From DQ towards DQG, one inequality at a time: CSN, (11e, 8o)

The model geometry is linear, with these bond lengths in Å: C–S 1.59; N–S 1.53. H is the Coulomb Hamiltonian of 11 electrons in the 8 natural orbitals of a ²B₁ CASSCF/cc-pVDZ solution, with 9 inner orbitals (7 a₁, 1 b₁, 1 b₂) kept full. This finite model is defined by its integrals in double precision, and its lower bounds say nothing about the continuum.

Orbitals (C2v labels; main atomic weights):
1 (a₁): σ on N; N 2s 69%, N 2p 23%
2 (b₂): π(C–S, N–S); S 3p 63%, N 2p 27%
3 (a₁): σ on C; C 2s 76%, C 2p 17%
4 (b₁): π(C–S, N–S); S 3p 69%, N 2p 18%
5 (b₂): mixed π; N 2p 49%, C 2p 42%
6 (b₁): nonbonding π; N 2p 60%, C 2p 35%
7 (b₂): π*(C–S, N–S); C 2p 46%, S 3p 31%
8 (b₁): π*(C–S, N–S); C 2p 49%, S 3p 29%

The determinant Φ with occupations |22222100⟩ and unpaired spins up lies at −489.5289 hartree. E is H's lowest doublet eigenvalue, in millihartree (mEh) from there, and −E will be called the correlation energy. Starting from the DQ lower bound, how much does each short violated inequality of type G buy?

Energy bounds are rounded outwards (lower ones down, upper ones up). The gaps and percentages that follow come from the printed numbers.

⟨H⟩ is linear in the one- and two-electron density matrices (the moments), so its minimum under conditions that every state obeys is a lower bound, here certified in interval arithmetic. The minimizing moments are called the optimum. With annihilators a, occupations n = a†a and their total N, ⟨B†B⟩ ≥ 0 for any linear combination B of monomials aa (D), a†a† (Q) or a†a (G). With S_z = S = 1/2, the sum rules are ⟨X(N↑ − 6)⟩ = ⟨X(N↓ − 5)⟩ = ⟨XS₊⟩ = 0 for X = 1 or a†a.

Full CI (258 ²B₁ functions) gives a state Ψ with the leading weights |22222100⟩ 0.875, |22220120⟩ 0.028, |22221011⟩ 0.024, |22212101⟩ 0.022, |22211210⟩ 0.011, |21212111⟩ 0.0065 and occupations 1.995, 1.982, 1.981, 1.938, 1.894, 0.991, 0.128, 0.090. Another doublet lies only about 1.9 mEh higher, so an optimum may resemble a mixture of states more than Ψ. Ψ proves E ≤ −116.2 and is numerically exact, so a lower bound's gap to that is its own slack. DQ gives E ≥ −781.5, a gap of 573% of the correlation energy, and DQG gives E ≥ −138.1 (19%, in 0.5 s). Each step below finds a few monomials that expose a violation in the last optimum, imposes the condition on all their combinations (a small block of its matrix), and minimizes again. Progress is given as a share of the way from DQ to DQG. Moments are uncertified, and those of the DQ optimum include the occupations 1.531, 1.837, 1.484, 1.874, 1.170, 1.151, 0.985, 0.967.

Step 1. The optimum violates G on orbitals 5 [mixed π], 6 [nonbonding π] and 7, 8 [π*(C–S, N–S)]. Take B₁ = a†₇↓a₈↓ and B₂ = a†₅↑a₆↑.
rounded mean of | Ψ | DQ
B₁†B₁ = (1−n₇↓)n₈↓ = n₈↓ − n₇↓n₈↓ | 0.018 | 0.166
B₂†B₂ = (1−n₅↑)n₆↑ = n₆↑ − n₅↑n₆↑ | 0.038 | 0.086
B₁†B₂ = a†₈↓a₇↓a†₅↑a₆↑ = a†₅↑a†₈↓a₇↓a₆↑ | −0.006 | −0.286
In the last column the cross term's size exceeds the Cauchy–Schwarz limit √(0.166×0.086) = 0.119. For B = B₁ + B₂, ⟨B†B⟩ = 0.166 + 0.086 − 2×0.286 = −0.320, against 0.044 in Ψ. Then E ≥ −781.1, up by 0.4, and 0.1% of the way.

Step 2. The optimum violates G on orbitals 5 [mixed π], 6 [nonbonding π] and 7, 8 [π*(C–S, N–S)]. Take B₁ = a†₇↓a₆↑ and B₂ = a†₅↓a₈↑.
rounded mean of | Ψ | after step 1
B₁†B₁ = n₆↑(1−n₇↓) = n₆↑ − n₆↑n₇↓ | 0.910 | 0.170
B₂†B₂ = (1−n₅↓)n₈↑ = n₈↑ − n₅↓n₈↑ | 0.022 | 0.065
B₁†B₂ = a†₆↑a₇↓a†₅↓a₈↑ = −a†₅↓a†₆↑a₈↑a₇↓ | 0.119 | 0.270
In the last column the cross term's size exceeds the Cauchy–Schwarz limit √(0.170×0.065) = 0.105. For B = B₁ − B₂, ⟨B†B⟩ = 0.170 + 0.065 − 2×0.270 = −0.305, against 0.694 in Ψ. Then E ≥ −780.4, up by 0.7, and 0.2% of the way.

Step 3. The optimum violates G on orbitals 5 [mixed π], 6 [nonbonding π] and 7, 8 [π*(C–S, N–S)]. Take B₁ = a†₇↓a₅↓, B₂ = a†₅↑a₇↑ and B₃ = a†₆↓a₈↓.
rounded mean of | Ψ | after step 2
B₁†B₁ = n₅↓(1−n₇↓) = n₅↓ − n₅↓n₇↓ | 0.933 | 0.351
B₂†B₂ = (1−n₅↑)n₇↑ = n₇↑ − n₅↑n₇↑ | 0.050 | 0.291
B₃†B₃ = (1−n₆↓)n₈↓ = n₈↓ − n₆↓n₈↓ | 0.021 | 0.249
B₁†B₂ = a†₅↓a₇↓a†₅↑a₇↑ = a†₅↑a†₅↓a₇↓a₇↑ | −0.168 | −0.322
B₁†B₃ = a†₅↓a₇↓a†₆↓a₈↓ = a†₅↓a†₆↓a₈↓a₇↓ | −0.002 | −0.271
B₂†B₃ = a†₇↑a₅↑a†₆↓a₈↓ = −a†₆↓a†₇↑a₈↓a₅↑ | 0.007 | −0.240
For B = B₁ + B₂ + B₃, the last column gives ⟨B†B⟩ = 0.351 + 0.291 + 0.249 − 2×0.322 − 2×0.271 − 2×0.240 = −0.775, against 0.678 in Ψ. Then E ≥ −779.7, up by 0.7, and 0.3% of the way.

Step 4. The optimum violates G on orbitals 5 [mixed π], 6 [nonbonding π] and 7, 8 [π*(C–S, N–S)]. Take B₁ = a†₇↑a₅↑, B₂ = a†₆↑a₈↑ and B₃ = a†₅↓a₇↓.
rounded mean of | Ψ | after step 3
B₁†B₁ = n₅↑(1−n₇↑) = n₅↑ − n₅↑n₇↑ | 0.936 | 0.507
B₂†B₂ = (1−n₆↑)n₈↑ = n₈↑ − n₆↑n₈↑ | 0.043 | 0.415
B₃†B₃ = (1−n₅↓)n₇↓ = n₇↓ − n₅↓n₇↓ | 0.054 | 0.407
B₁†B₂ = a†₅↑a₇↑a†₆↑a₈↑ = a†₅↑a†₆↑a₈↑a₇↑ | −0.087 | −0.309
B₁†B₃ = a†₅↑a₇↑a†₅↓a₇↓ = a†₅↑a†₅↓a₇↓a₇↑ | −0.168 | −0.305
B₂†B₃ = a†₈↑a₆↑a†₅↓a₇↓ = −a†₅↓a†₈↑a₇↓a₆↑ | 0.023 | −0.202
For B = B₁ + B₂ + B₃, the last column gives ⟨B†B⟩ = 0.507 + 0.415 + 0.407 − 2×0.309 − 2×0.305 − 2×0.202 = −0.303, against 0.569 in Ψ. Then E ≥ −778.9, up by 0.8, and 0.4% of the way.

Step 5. The optimum violates G on orbitals 5 [mixed π], 6 [nonbonding π] and 7, 8 [π*(C–S, N–S)]. Take B₁ = a†₇↑a₆↓ and B₂ = a†₅↑a₈↓.
rounded mean of | Ψ | after step 4
B₁†B₁ = n₆↓(1−n₇↑) = n₆↓ − n₆↓n₇↑ | 0.024 | 0.280
B₂†B₂ = (1−n₅↑)n₈↓ = n₈↓ − n₅↑n₈↓ | 0.002 | 0.212
B₁†B₂ = a†₆↓a₇↑a†₅↑a₈↓ = −a†₅↑a†₆↓a₈↓a₇↑ | 0.003 | 0.307
In the last column the cross term's size exceeds the Cauchy–Schwarz limit √(0.280×0.212) = 0.244. For B = B₁ − B₂, ⟨B†B⟩ = 0.280 + 0.212 − 2×0.307 = −0.122, against 0.020 in Ψ. Then E ≥ −778.7, up by 0.2, and 0.4% of the way.

Step 6. The optimum violates G on orbitals 5 [mixed π], 6 [nonbonding π] and 7, 8 [π*(C–S, N–S)]. Take B₁ = a†₇↑a₆↑, B₂ = a†₅↓a₈↓ and B₃ = a†₅↑a₈↑.
rounded mean of | Ψ | after step 5
B₁†B₁ = n₆↑(1−n₇↑) = n₆↑ − n₆↑n₇↑ | 0.907 | 0.307
B₂†B₂ = (1−n₅↓)n₈↓ = n₈↓ − n₅↓n₈↓ | 0.003 | 0.223
B₃†B₃ = (1−n₅↑)n₈↑ = n₈↑ − n₅↑n₈↑ | 0.015 | 0.222
B₁†B₂ = a†₆↑a₇↑a†₅↓a₈↓ = −a†₅↓a†₆↑a₈↓a₇↑ | −0.031 | −0.056
B₁†B₃ = a†₆↑a₇↑a†₅↑a₈↑ = −a†₅↑a†₆↑a₈↑a₇↑ | 0.087 | 0.226
B₂†B₃ = a†₈↓a₅↓a†₅↑a₈↑ = −a†₅↑a†₈↓a₈↑a₅↓ | −0.003 | 0.171
For B = B₁ + B₂ − B₃, the last column gives ⟨B†B⟩ = 0.307 + 0.223 + 0.222 − 2×0.056 − 2×0.226 − 2×0.171 = −0.154, against 0.695 in Ψ. Then E ≥ −778.2, up by 0.5, and 0.5% of the way.

Step 7. The optimum violates G on orbitals 5 [mixed π], 6 [nonbonding π] and 7, 8 [π*(C–S, N–S)]. Take B₁ = a†₈↓a₆↓, B₂ = a†₆↑a₈↑ and B₃ = a†₅↑a₇↑.
rounded mean of | Ψ | after step 6
B₁†B₁ = n₆↓(1−n₈↓) = n₆↓ − n₆↓n₈↓ | 0.036 | 0.528
B₂†B₂ = (1−n₆↑)n₈↑ = n₈↑ − n₆↑n₈↑ | 0.043 | 0.404
B₃†B₃ = (1−n₅↑)n₇↑ = n₇↑ − n₅↑n₇↑ | 0.050 | 0.399
B₁†B₂ = a†₆↓a₈↓a†₆↑a₈↑ = a†₆↑a†₆↓a₈↓a₈↑ | −0.003 | −0.345
B₁†B₃ = a†₆↓a₈↓a†₅↑a₇↑ = a†₅↑a†₆↓a₈↓a₇↑ | −0.003 | −0.344
B₂†B₃ = a†₈↑a₆↑a†₅↑a₇↑ = −a†₅↑a†₈↑a₇↑a₆↑ | 0.031 | −0.151
For B = B₁ + B₂ + B₃, the last column gives ⟨B†B⟩ = 0.528 + 0.404 + 0.399 − 2×0.345 − 2×0.344 − 2×0.151 = −0.349, against 0.179 in Ψ. Then E ≥ −776.4, up by 1.8, and 0.8% of the way.

Step 8. The optimum violates G on orbitals 5 [mixed π], 6 [nonbonding π] and 7, 8 [π*(C–S, N–S)]. Take B₁ = a†₈↑a₆↑, B₂ = a†₆↓a₈↓ and B₃ = a†₅↓a₇↓.
rounded mean of | Ψ | after step 7
B₁†B₁ = n₆↑(1−n₈↑) = n₆↑ − n₆↑n₈↑ | 0.929 | 0.476
B₂†B₂ = (1−n₆↓)n₈↓ = n₈↓ − n₆↓n₈↓ | 0.021 | 0.420
B₃†B₃ = (1−n₅↓)n₇↓ = n₇↓ − n₅↓n₇↓ | 0.054 | 0.411
B₁†B₂ = a†₆↑a₈↑a†₆↓a₈↓ = a†₆↑a†₆↓a₈↓a₈↑ | −0.003 | −0.325
B₁†B₃ = a†₆↑a₈↑a†₅↓a₇↓ = a†₅↓a†₆↑a₈↑a₇↓ | −0.119 | −0.384
B₂†B₃ = a†₈↓a₆↓a†₅↓a₇↓ = −a†₅↓a†₈↓a₇↓a₆↓ | 0.007 | −0.187
For B = B₁ + B₂ + B₃, the last column gives ⟨B†B⟩ = 0.476 + 0.420 + 0.411 − 2×0.325 − 2×0.384 − 2×0.187 = −0.485, against 0.774 in Ψ. Then E ≥ −773.3, up by 3.1, and 1.3% of the way.

Step 9. The optimum violates G on orbitals 3 [σ on C], 5 [mixed π] and 7 [π*(C–S, N–S)]. Take B₁ = a†₅↑a₃↓ and B₂ = a†₇↑a₃↓.
rounded mean of | Ψ | after step 8
B₁†B₁ = n₃↓(1−n₅↑) = n₃↓ − n₃↓n₅↑ | 0.050 | 0.215
B₂†B₂ = n₃↓(1−n₇↑) = n₃↓ − n₃↓n₇↑ | 0.930 | 0.208
B₁†B₂ = −n₃↓a†₇↑a₅↑ | 0.007 | 0.253
In the last column the cross term's size exceeds the Cauchy–Schwarz limit √(0.215×0.208) = 0.211. For B = B₁ − B₂, ⟨B†B⟩ = 0.215 + 0.208 − 2×0.253 = −0.083, against 0.966 in Ψ. Then E ≥ −773.2, up by 0.1, and 1.3% of the way.

Step 10. The optimum violates G on orbitals 3 [σ on C], 5 [mixed π] and 7 [π*(C–S, N–S)]. Take B₁ = a†₇↓a₃↓ and B₂ = a†₅↓a₃↓.
rounded mean of | Ψ | after step 9
B₁†B₁ = n₃↓(1−n₇↓) = n₃↓ − n₃↓n₇↓ | 0.928 | 0.221
B₂†B₂ = n₃↓(1−n₅↓) = n₃↓ − n₃↓n₅↓ | 0.056 | 0.215
B₁†B₂ = −n₃↓a†₅↓a₇↓ | −0.006 | 0.257
In the last column the cross term's size exceeds the Cauchy–Schwarz limit √(0.221×0.215) = 0.218. For B = B₁ − B₂, ⟨B†B⟩ = 0.221 + 0.215 − 2×0.257 = −0.078, against 0.996 in Ψ. Then E ≥ −773.1, up by 0.1, and 1.3% of the way.

Some later steps, taken in the same way:
step | type | the block's lowest eigenvalue | E ≥ | of the way | gap over −E
15 | G | −0.033 | −768.4 | 2.0% | 561%
20 | G | −0.045 | −763.3 | 2.8% | 557%
30 | G | −0.038 | −759.4 | 3.4% | 554%
40 | G | −0.016 | −757.1 | 3.8% | 552%

At step 10, withdrawing the block of step 1, 2, 3, 4, 5, 6, 7, 8, 9 or 10 would cost under 0.1, 0.6, 5.4, 5.2, 0.1, 5.4, 3.9, 3.2, 0.1 or 0.1 mEh. After step 40, the whole matrix still has an eigenvalue of −1.4 in G.